A few dressed operators in place of all of T1 and T2: 8 electrons in 7 orbitals of the triplet [CH]ON=C with its C1–O–N–C4 dihedral at 120°

The triplet C₂H₃NO (SMILES [CH]ON=C, with its heavy atoms numbered from the left), turned about its O–N bond so that the dihedral C1–O–N–C4 is 120° (from 0°). Bond lengths in Å: O–N 1.33; N–C4 1.28. We keep 8 electrons in 7 localized ROHF/6-31G orbitals of the triplet, and freeze the other 22. Filled in the mean field: 1 = σ(O–N), 2 = p(O), 3 = π(N–C4). Half filled: 4 = sp(C1), 5 = p(C1). Empty: 6 = π*(N–C4), 7 = σ*(O–N).

H = Σ h_pq E_pq + ½ Σ (pq|rs)(E_pq E_rs − δ_qr E_ps), where E_pq = a_p†a_q + b_p†b_q, and a and b annihilate up and down electrons. Our bounds are for this finite model, defined by these rounded integrals, with h_pq = h_qp, (pq|rs) = (qp|rs) = (rs|pq) and all others zero. Repulsion integrals under 10 were replaced by their mean field. All energies are in millihartree.
h11 = −4457, h22 = −3760, h33 = −2735, h44 = −2651, h55 = −2576, h66 = −2433, h77 = −3266, h12 = 2, h13 = 3, h14 = 44, h15 = −1, h17 = −287, h23 = −79, h25 = 256, h26 = 108, h34 = −23, h35 = 25, h36 = −468, h46 = 23, h47 = −55, h56 = −27, h57 = −1, h67 = −5
(11|11) = 807, (11|22) = 601, (11|33) = 410, (11|44) = 305, (11|55) = 323, (11|66) = 415, (11|77) = 744, (22|22) = 719, (22|33) = 282, (22|44) = 351, (22|55) = 395, (22|66) = 291, (22|77) = 554, (33|33) = 498, (33|44) = 195, (33|55) = 197, (33|66) = 501, (33|77) = 450, (44|44) = 606, (44|55) = 501, (44|66) = 195, (44|77) = 285, (55|55) = 543, (55|66) = 198, (55|77) = 301, (66|66) = 527, (66|77) = 459, (77|77) = 758
(12|12) = 43, (13|13) = 15, (16|16) = 14, (17|17) = 205, (25|25) = 63, (27|27) = 25, (36|36) = 159, (37|37) = 17, (45|45) = 47, (67|67) = 21
(11|14) = −35, (11|17) = 58, (11|23) = 15, (11|25) = −102, (11|26) = −25, (11|36) = 128, (11|47) = 15, (22|17) = 164, (22|25) = −112, (22|26) = −52, (22|36) = 58, (22|46) = −16, (22|56) = 22, (33|14) = −18, (33|17) = −93, (33|25) = −32, (33|26) = 16, (33|36) = 48, (33|46) = 10, (33|47) = 18, (33|56) = −18, (44|14) = 15, (44|17) = 44, (44|25) = 53, (44|26) = −10, (44|34) = 12, (44|35) = −12, (44|36) = 32, (44|46) = −12, (44|47) = −21, (44|56) = 22, (55|14) = 12, (55|17) = 57, (55|25) = 55, (55|26) = −14, (55|34) = 10, (55|35) = −13, (55|36) = 30, (55|46) = −11, (55|47) = −14, (55|56) = 25, (66|14) = −19, (66|17) = −89, (66|25) = −35, (66|26) = 16, (66|36) = 27, (66|46) = 11, (66|47) = 18, (66|56) = −19, (77|14) = −34, (77|23) = 15, (77|25) = −94, (77|26) = −18, (77|36) = 149, (77|47) = 22
(12|15) = −15, (12|27) = 29, (12|57) = −11, (13|16) = 13, (13|37) = −15, (13|67) = −16, (15|27) = −10, (16|37) = −14, (16|67) = −15, (17|25) = −39, (17|26) = −28, (17|36) = −52, (17|46) = −11, (17|47) = −17, (17|56) = 14, (23|36) = 14, (24|45) = 11, (25|26) = 13, (35|36) = −11, (37|67) = 18

Can we bound the energy E of the lowest triplet to within 1.5 with a few well-chosen sums of cubic operators? The variational 2-RDM (two-electron reduced density matrix) lower bound, or bootstrap, is a semidefinite program. Its unknowns are the one- and two-body moments (expectation values), and it minimizes ⟨H⟩ under conditions that the true state meets. The moments that it finds, the minimizer, need not be those of any state. They can be taken real, and averaged over spin rotations. For an open shell, averaging over rotations makes the program smaller but the bound weaker. We start with the sum rules ⟨N⟩ = 8, ⟨E_pq N⟩ = 8⟨E_pq⟩ and ⟨S²⟩ = 2, and with ⟨O†O⟩ ≥ 0 for every O that removes two electrons (the P condition), adds two (Q) or moves one (G). The three-index conditions T1 and T2 are large, so we impose them only on a few chosen operators, such as eigenvectors of their matrices at the current minimizer. Each can give a separate inequality, or a row of a small matrix, which covers their combinations too. At each step we try further conditions, shortlist them by their results, and from that list keep the cheapest that meets the target, or else the cheapest that gains at least three quarters as much as the best.

For orbital 1, say, α1 = a1†a1, β1 = b1†b1, α1′ = 1 − α1, n1 = E11, m1 = 2 − n1, q1 = n1 − 1, S1 is its spin, and z1, s1 and d1 project on zero, single and double occupation. A configuration lists the number of electrons in each orbital. The upper bound comes from a truncated configuration-interaction (CI) trial state, here CI in the configurations 2221100, 2201120, 0221102, 1211111, 1121111, 1121201, 2111120, 0201122, 2201210, 2211110, 1221011 and 2021102, at −16187.75. Its main configurations, with their weights rounded down, are 2221100 94.3%, 2201120 4.4%, 0221102 0.72%, 1211111 0.18%, 1121111 0.06%, 1121201 0.05%. We build several such states with the help of full CI, which is affordable here, and pick one with a small error. Full CI also guides the search, by showing how much is left to gain. Numbers are computed in floating point unless they are called proved. Proved bounds are rounded outwards. Unproved energies and gains can be off by 1 in their last digit, as we round them so that they add up. Working uses the printed numbers, an expectation value given without working uses the unrounded moments, and a 0 may be a small number rounded.

Step 1. P, Q and G give −16194.50, which leaves a gap of 6.75. We show a few of the moments, rounded, in units of 10⁻⁴. We mostly pick ones that differ a lot from the trial state's, or that a test below depends on.
moment | meaning | trial state | minimizer
q4 | excess electrons in sp(C1) | 0 | 453
s4 | sp(C1) singly occupied | 10000 | 9511
s5 | p(C1) singly occupied | 9989 | 9524
z3 | π(N–C4) empty | 452 | 486
S3·S4 | spin correlation of π(N–C4) and sp(C1) | 0 | 177
E52 | an electron from p(O) to p(C1) | 2 | 227
E61E73 | electrons from σ(O–N) to π*(N–C4) and from π(N–C4) to σ*(O–N) | 130 | 478
Against the trial state, the minimizer changes the terms of H that move no electrons by +14.0. Among the others, it saves most on moving two electrons from σ(O–N) and π(N–C4) to π*(N–C4) and σ*(O–N) (−2.1), then an electron from p(O) to p(C1) (−2.1), then a pair from π(N–C4) to π*(N–C4) (−1.9).

Erdahl's T1 condition is ⟨O†O + OO†⟩ ≥ 0 for any sum O of products of three annihilators. The three-body terms cancel. T2 is like T1, but for products of a creator followed by two annihilators.
We count one eigenvector for each spin multiplet, and mark the quartets with a star. T1's lowest eigenvalues are −292, −175, −65, −59, −55, −38, −37, −37*. T2's lowest eigenvalues are −313, −287, −271, −217, −191, −162, −86, −77. The lowest eigenvector of T2 begins 0.56 a6†b6a4 + 0.47 a6†b6a5 − 0.29 a6†a6b4 + 0.27 b6†b6b4 − 0.24 a6†a6b5. These terms carry 75% of its weight, and on their own give ⟨O†O + OO†⟩ = −148.

To find the numbered tests, we scan thousands of simple three-index inequalities at the minimizer, and pick a few that it breaks, favouring short ones with a large estimated gain.

T2′ extends T2 by letting each of its two squares add its own single annihilators, on any of the same orbitals, to O.
(1) This tests the spins and occupations of π(N–C4) and sp(C1) with the T2′ operators u = a3E34 and v = m3a4, writing (u,v) for ⟨u†v + vu†⟩.
(u,u) = ⟨m3 − z3 − 2 S3·S4⟩ = 1003 − 486 − 2(177) = 163
(v,v) = ⟨m3 + 2 z3⟩ = 1003 + 2(486) = 1975
(u,v) = ⟨½ m3 + z3⟩ = ½(1003) + 486 = 987.5
For O = 2u − v, (O,O) = 4(163) + 1975 − 4(987.5) = −1323, which is impossible. The trial state gives 73.

Three sets in braces give the orbitals for each of O's three factors.
A condition's cost is its number of Lagrange multipliers: one for an equation or inequality, and r(r + 1)/2 for each spin block with r rows, which makes 3724 for P, Q and G. Its gain is the rise in the bound when we add it and solve again.
condition | cost | gain
lowest T1 eigenvector | 1 | 0.52
lowest T2 eigenvector | 1 | 0.24
(1) with any coefficients | 3 | 0.16
6 lowest T1 eigenvectors as separate inequalities | 6 | 0.96
6 lowest T2 eigenvectors as separate inequalities | 6 | 0.82
12 lowest T1 eigenvectors as separate inequalities | 12 | 1.00
6 lowest T1 eigenvectors as one matrix | 21 | 1.16
6 lowest T2 eigenvectors as one matrix | 21 | 0.92
T2 on {1,4,5}†{3}{6} | 27 | 0.70
12 lowest T2 eigenvectors as one matrix | 67 | 1.02
T2′ on the commutators [H, a_p] | 231 | 0.00
We keep the 6 lowest T1 eigenvectors as separate inequalities, and the gap falls to 5.79.

Step 2.
moment | meaning | trial state | minimizer
d7 | σ*(O–N) doubly occupied | 78 | 103
m3q4 | holes in π(N–C4) times excess electrons in sp(C1) | 0 | 299
S4·S6 | spin correlation of sp(C1) and π*(N–C4) | 1 | 74
E31E76 | electrons from σ(O–N) to π(N–C4) and from π*(N–C4) to σ*(O–N) | 236 | 346
E61E73 | electrons from σ(O–N) to π*(N–C4) and from π(N–C4) to σ*(O–N) | 130 | 399

T1's lowest eigenvalues are −154, −87, −65, −63, −60, −50, −47, −36. T2's lowest eigenvalues are −225, −203, −170, −148, −114, −98, −87, −86. The lowest eigenvector of T2 begins 0.56 a6†b6a4 − 0.41 a6†b6a5 − 0.29 a6†a6b4 + 0.27 b6†b6b4 − 0.21 b6†b6b5. These terms carry 68% of its weight, and on their own give ⟨O†O + OO†⟩ = −72.

(2) This tests the amplitude for moving two electrons from σ(O–N) and π*(N–C4) to π(N–C4) and σ*(O–N) with the T2 operators u = b7†a1a7, v = b6†a3a7 and w = b7†a3a6.
(u,u) = ⟨α1α7β7′ + α1′α7′β7⟩ = ⟨½ n7 − d7 + ⅔ S1·S7⟩ = −2, which is already impossible
(v,v) = ⟨α3β6′α7 + α3′β6α7′⟩ = ⟨½ n7 + ¼ m3n6 − ¼ m3n7 − ¼ n6n7 + ⅓ S3·S6 + ⅓ S3·S7 + ⅓ S6·S7⟩ = 531
(w,w) = ⟨α3α6β7′ + α3′α6′β7⟩ = ⟨½ n6 − ¼ m3n6 + ¼ m3n7 − ¼ n6n7 + ⅓ S3·S6 + ⅓ S3·S7 + ⅓ S6·S7⟩ = 20
(u,v) = ⟨−a3†b7†b6a1⟩ = ⟨−⅓ E31E76 − ⅙ E71E36⟩ = −81
(u,w) = ⟨a1†a7†a6a3⟩ = ⟨⅙ E13E76 − ⅙ E73E16⟩ = 0
(v,w) = ⟨−a7†b7†b6a6⟩ = ⟨−½ E76²⟩ = −40
For O = 7u + v + w, (O,O) = 49(−2) + 531 + 20 + 14(−81) + 14(0) + 2(−40) = −761, which is impossible. The trial state gives 145. Mixing in 761/906 ≈ 84% of the trial state would repair it, so alone it can close at most that much of the gap.

Eigenvectors halfway to the trial state are taken at the mean of its moments and the minimizer's.
To search for good orbitals for a type of condition, we estimate the gains of many choices, solve with up to three of the most promising, and list the best. Other candidates may just take the orbitals of a numbered test. In all we solve with 11 conditions, and list 10.
condition | cost | gain
(2) alone | 1 | 0.29
6 lowest T1 eigenvectors as separate inequalities | 6 | 0.27
6 lowest T2 eigenvectors as separate inequalities | 6 | 0.15
12 lowest T2 eigenvectors as separate inequalities | 12 | 0.25
6 lowest T1 eigenvectors as one matrix | 21 | 0.34
6 lowest T2 eigenvectors as one matrix | 21 | 0.19
6 lowest T2 eigenvectors halfway to the trial state as one matrix | 21 | 0.17
T1 on {3}{4,5}{4,6} | 34 | 0.09
12 lowest T1 eigenvectors as one matrix | 78 | 0.73
6 lowest T1 eigenvectors in one matrix with those kept | 78 | 0.56
We keep the 12 lowest T1 eigenvectors as one matrix, and the gap falls to 5.06.

Step 3.
moment | meaning | trial state | minimizer
s4 | sp(C1) singly occupied | 10000 | 9936
m1m3 | holes in σ(O–N) times holes in π(N–C4) | 35 | 127
m3n6 | holes in π(N–C4) times electrons in π*(N–C4) | 1828 | 1918
S3·S5 | spin correlation of π(N–C4) and p(C1) | 0 | −45
E61E73 | electrons from σ(O–N) to π*(N–C4) and from π(N–C4) to σ*(O–N) | 130 | 316

T1's lowest eigenvalues are −89, −60, −53, −45, −43, −37, −29, −24. T2's lowest eigenvalues are −118, −109, −97, −76, −68, −65, −63, −59. The lowest eigenvector of T2 begins 0.39 a3†a4b3 − 0.32 b4†b6b3 − 0.27 a5†a6b3 − 0.26 a4†a6b3 − 0.25 a3†a5b3. These terms carry 46% of its weight, and on their own give ⟨O†O + OO†⟩ = −18.

(3) This tests the amplitude for moving two electrons from σ(O–N) and π*(N–C4) to π(N–C4) and σ*(O–N) with the T2 operators u = E13a6 and v = E76a6.
(u,u) = ⟨m3 − ½ m1m3 + ½ m1n6 − ½ m3n6 − 2 S1·S3⟩ = 975 − ½(127) + ½(105) − ½(1918) − 2(−3) = 11
(v,v) = ⟨½ n7 + d6 − ½ n6n7⟩ = ½(232) + 474 − ½(143) = 518.5
(u,v) = ⟨½ E31E76⟩ = ½(323) = 161.5
For O = 3u − v, (O,O) = 9(11) + 518.5 − 6(161.5) = −351.5, which is impossible. The trial state gives 186.

We solve with 12 conditions, and list 10.
condition | cost | gain
lowest T1 eigenvector | 1 | 0.11
(3) with any coefficients | 3 | 0.05
6 lowest T1 eigenvectors as separate inequalities | 6 | 0.26
6 lowest T2 eigenvectors as separate inequalities | 6 | 0.22
6 lowest T1 eigenvectors as one matrix | 21 | 0.37
6 lowest T2 eigenvectors as one matrix | 21 | 0.25
6 lowest T2 eigenvectors halfway to the trial state as one matrix | 21 | 0.26
12 lowest T2 eigenvectors as one matrix | 78 | 0.42
T1 on {3}{6,7}{1,4,6,7} | 93 | 0.13
6 lowest T1 eigenvectors in one matrix with those kept | 300 | 0.82
We keep the 6 lowest T1 eigenvectors in one matrix with those kept, and the gap falls to 4.24.

Step 4.
moment | meaning | trial state | minimizer
q4 | excess electrons in sp(C1) | 0 | 34
s4 | sp(C1) singly occupied | 10000 | 9962
m1n7 | holes in σ(O–N) times electrons in σ*(O–N) | 339 | 382
E71E63 | electrons from σ(O–N) to σ*(O–N) and from π(N–C4) to π*(N–C4) | 671 | 774
E73E57 | electrons from π(N–C4) to σ*(O–N) and from σ*(O–N) to p(C1) | 1 | 16
Against the trial state, the minimizer changes the terms of H that move no electrons by +7.3. Among the others, it saves most on moving two electrons from σ(O–N) and π(N–C4) to π*(N–C4) and σ*(O–N) (−1.3), then two electrons from σ(O–N) and p(O) to p(C1) and σ*(O–N) (−1.3), then an electron from p(O) to p(C1) (−1.2).

T1's lowest eigenvalues are −38, −29, −25, −19, −19, −18, −18, −15. T2's lowest eigenvalues are −50, −47, −44, −43, −41, −39, −37, −36. The lowest eigenvector of T2 begins 0.36 b5†b6b3 − 0.33 a6†b6a5 + 0.28 a6†b5a5 + 0.25 a5†a6b3 + 0.19 a6†a6b5. These terms carry 42% of its weight, and on their own give ⟨O†O + OO†⟩ = 21, so the small terms are what makes it negative.

(4) This tests the amplitude for moving an electron from π(N–C4) to p(C1) with the T2 operators u = E37a1, v = E51a7 and w = E57a1.
(u,u) = ⟨m1 − ½ m1m3 − ½ m1n7 + ½ m3n7 − 2 S3·S7⟩ = 19
(v,v) = ⟨½ m1 + ½ n7 + ½ m1q5 − ½ m1n7 − ½ q5n7 − 2 S1·S5⟩ = 12
(w,w) = ⟨½ m1 + ½ n7 + ½ m1q5 − ½ m1n7 − ½ q5n7 − 2 S5·S7⟩ = 12
(u,v) = ⟨−½ E51E13 − ½ E73E57⟩ = −21
(u,w) = ⟨½ E53m1 + E73E57⟩ = 28
(v,w) = ⟨−¼ m1 − ¼ n7 − ¼ m1q5 + ¼ m1n7 + ¼ q5n7 + S1·S5 − S1·S7 + S5·S7⟩ = 28
For O = u + v − w, (O,O) = 19 + 12 + 12 + 2(−21) − 2(28) − 2(28) = −111, which is impossible. The trial state gives 24.6. So alone it can close at most 111/135.6 ≈ 82% of the gap.

condition | cost | gain
lowest T1 eigenvector | 1 | 0.04
(4) alone | 1 | 0.03
6 lowest T1 eigenvectors as separate inequalities | 6 | 0.14
6 lowest T2 eigenvectors as separate inequalities | 6 | 0.13
6 lowest T1 eigenvectors as one matrix | 21 | 0.19
6 lowest T2 eigenvectors as one matrix | 21 | 0.20
6 lowest T2 eigenvectors halfway to the trial state as one matrix | 21 | 0.20
T2 on {3,4,5,6}†{1}{7} | 46 | 0.09
12 lowest T2 eigenvectors as one matrix | 78 | 0.32
6 lowest T1 eigenvectors in one matrix with those kept | 465 | 0.35
We keep the 12 lowest T2 eigenvectors as one matrix, and the gap falls to 3.92.

Step 5.
moment | meaning | trial state | minimizer
d7 | σ*(O–N) doubly occupied | 78 | 91
m2 | holes in p(O) | 19 | 52
s5 | p(C1) singly occupied | 9989 | 9956
S1·S7 | spin correlation of σ(O–N) and σ*(O–N) | −16 | −26
E61E73 | electrons from σ(O–N) to π*(N–C4) and from π(N–C4) to σ*(O–N) | 130 | 249

T1's lowest eigenvalues are −22, −21, −15, −14, −13, −11, −10, −9.0. T2's lowest eigenvalues are −32, −30, −29, −26, −26, −26, −24, −21. The lowest eigenvector of T2 begins 0.39 b4†b6b3 + 0.30 a4†b6a3 − 0.27 b4†b7b1 + 0.23 b6†b7b6 − 0.19 a4†b7a1. These terms carry 40% of its weight, and on their own give ⟨O†O + OO†⟩ = 21.

(5) This tests the amplitude for moving two electrons from σ(O–N) and π*(N–C4) to π(N–C4) and σ*(O–N) with the T2 operators u = b7†a1a7, v = b6†a3a7 and w = b7†a4a7.
(u,u) = ⟨α1α7β7′ + α1′α7′β7⟩ = ⟨½ n7 − d7 + ⅔ S1·S7⟩ = ½(220) − 91 + ⅔(−26) ≈ 1.7
(v,v) = ⟨α3β6′α7 + α3′β6α7′⟩ = ⟨½ n7 + ¼ m3n6 − ¼ m3n7 − ¼ n6n7 + ⅓ S3·S6 + ⅓ S3·S7 + ⅓ S6·S7⟩ = ½(220) + ¼(1899) − ¼(75) − ¼(80) + ⅓(−6) + ⅓(4) + ⅓(−15) ≈ 540
(w,w) = ⟨α4α7β7′ + α4′α7′β7⟩ = ⟨½ n7 − d7 + ⅔ S4·S7⟩ = ½(220) − 91 + ⅔(−6) = 15
(u,v) = ⟨−a3†b7†b6a1⟩ = ⟨−⅓ E31E76 − ⅙ E71E36⟩ = −⅓(295) − ⅙(−209) = −63.5
(u,w) = ⟨a4†a1α7 − a4†a1β7⟩ = ⟨−⅙ E41n7 − ⅓ E71E47⟩ = −⅙(26) − ⅓(−5) ≈ −2.7
(v,w) = ⟨−a4†b6†b7a3⟩ = ⟨−⅓ E43E67 − ⅙ E63E47⟩ = −⅓(−7) − ⅙(8) = 1
For O = 10u + v + w, (O,O) = 100(1.7) + 540 + 15 + 20(−63.5) + 20(−2.7) + 2(1) = −597, which is impossible. The trial state gives 154. So alone it can close at most 597/751 ≈ 79% of the gap.

We solve with 12 conditions, and list 10.
condition | cost | gain
lowest T1 eigenvector | 1 | 0.03
lowest T2 eigenvector | 1 | 0.05
(5) alone | 1 | 0.06
6 lowest T1 eigenvectors as separate inequalities | 6 | 0.12
6 lowest T2 eigenvectors as separate inequalities | 6 | 0.07
6 lowest T1 eigenvectors as one matrix | 21 | 0.20
6 lowest T2 eigenvectors as one matrix | 21 | 0.09
T2 on {2,3,4,6,7}†{1}{7} | 70 | 0.02
6 lowest T2 eigenvectors in one matrix with those kept | 171 | 0.14
6 lowest T1 eigenvectors in one matrix with those kept | 465 | 0.29
We keep the 6 lowest T1 eigenvectors in one matrix with those kept, and the gap falls to 3.63.

Step 6.
moment | meaning | trial state | minimizer
m2 | holes in p(O) | 19 | 48
s5 | p(C1) singly occupied | 9989 | 9958
m1n7 | holes in σ(O–N) times electrons in σ*(O–N) | 339 | 373
E21² | a pair from σ(O–N) to p(O) | 21 | 42
E71E63 | electrons from σ(O–N) to σ*(O–N) and from π(N–C4) to π*(N–C4) | 671 | 758

T1's lowest eigenvalues are −16, −14, −13, −11, −10, −9.0, −7.7, −7.5. T2's lowest eigenvalues are −28, −26, −22, −21, −21, −20, −20, −19. The lowest eigenvector of T2 begins 0.59 a7†b7a4 − 0.31 a7†a7b4 + 0.28 b7†b7b4 − 0.25 a7†b7a6 − 0.18 a1†a4b1. These terms carry 62% of its weight, and on their own give ⟨O†O + OO†⟩ = −5.

(6) This tests the amplitude for moving a pair from σ(O–N) to p(O) with the T1 operators u = a1b1a7, v = a2b2a7 and w = a3b3a7.
(u,u) = ⟨α1β1α7 + α1′β1′α7′⟩ = ⟨½ n7 + z1 − ½ m1n7⟩ = ½(217) + 79 − ½(373) = 1
(v,v) = ⟨α2β2α7 + α2′β2′α7′⟩ = ⟨½ n7 + z2 − ½ m2n7⟩ = ½(217) + 14 − ½(54) = 95.5
(w,w) = ⟨α3β3α7 + α3′β3′α7′⟩ = ⟨½ n7 + z3 − ½ m3n7⟩ = ½(217) + 464 − ½(71) = 537
(u,v) = ⟨a2†b2†b1a1⟩ = ⟨½ E21²⟩ = ½(42) = 21
(u,w) = ⟨a3†b3†b1a1⟩ = ⟨½ E31²⟩ = ½(36) = 18
(v,w) = ⟨a3†b3†b2a2⟩ = ⟨½ E32²⟩ = ½(−12) = −6
For O = 20u − 4v − w, (O,O) = 400(1) + 16(95.5) + 537 − 160(21) − 40(18) + 8(−6) = −1663, which is impossible. The trial state gives 845.

We solve with 12 conditions, and list 10.
condition | cost | gain
lowest T2 eigenvector | 1 | 0.02
6 lowest T1 eigenvectors as separate inequalities | 6 | 0.10
6 lowest T2 eigenvectors as separate inequalities | 6 | 0.16
(6) with any coefficients | 6 | 0.04
6 lowest T1 eigenvectors as one matrix | 21 | 0.17
6 lowest T1 eigenvectors halfway to the trial state as one matrix | 21 | 0.16
6 lowest T2 eigenvectors as one matrix | 21 | 0.19
T2 on {4,6,7}†{7}{1,3} | 99 | 0.05
6 lowest T2 eigenvectors in one matrix with those kept | 171 | 0.24
6 lowest T1 eigenvectors in one matrix with those kept | 666 | 0.27
We keep the 6 lowest T2 eigenvectors in one matrix with those kept, and the gap falls to 3.39.

We stop here, at our limit of six steps.

These six additions cost 1098, and fall short of the target. Leaving out each addition in turn would lose 0.00, 0.00, 0.00, 0.00, 0.42 and 0.24. For comparison, P, Q and G would leave 2.84 with all of T1 at a cost of 6958, or 1.33 with all of T2′ at a cost of 74781.

For the member of the multiplet with Sz = S, which S₊ annihilates, instead of the average over rotations, P, Q and G alone would cost 10675 and leave an energy gap of 3.83.

For the conditions that we kept, the Lagrange multipliers write H as a constant plus terms with nonnegative expectation values (a sum-of-squares certificate, too long to print). Rounding them and the trial state, checking in exact arithmetic and rounding the result outwards proves −16191.15 ≤ E ≤ −16187.75.
Evaluating the certificate in the trial state shows where the remaining gap is, rounded so as to add up: 0.05 in P, 0.61 in Q, 1.62 in G, 0.12 in step 3's addition, 0.60 in step 5's addition and 0.39 in step 6's addition. The other conditions have under 0.01 each. Full CI gives −16188.88, so 1.13 of the gap is the trial state's own error.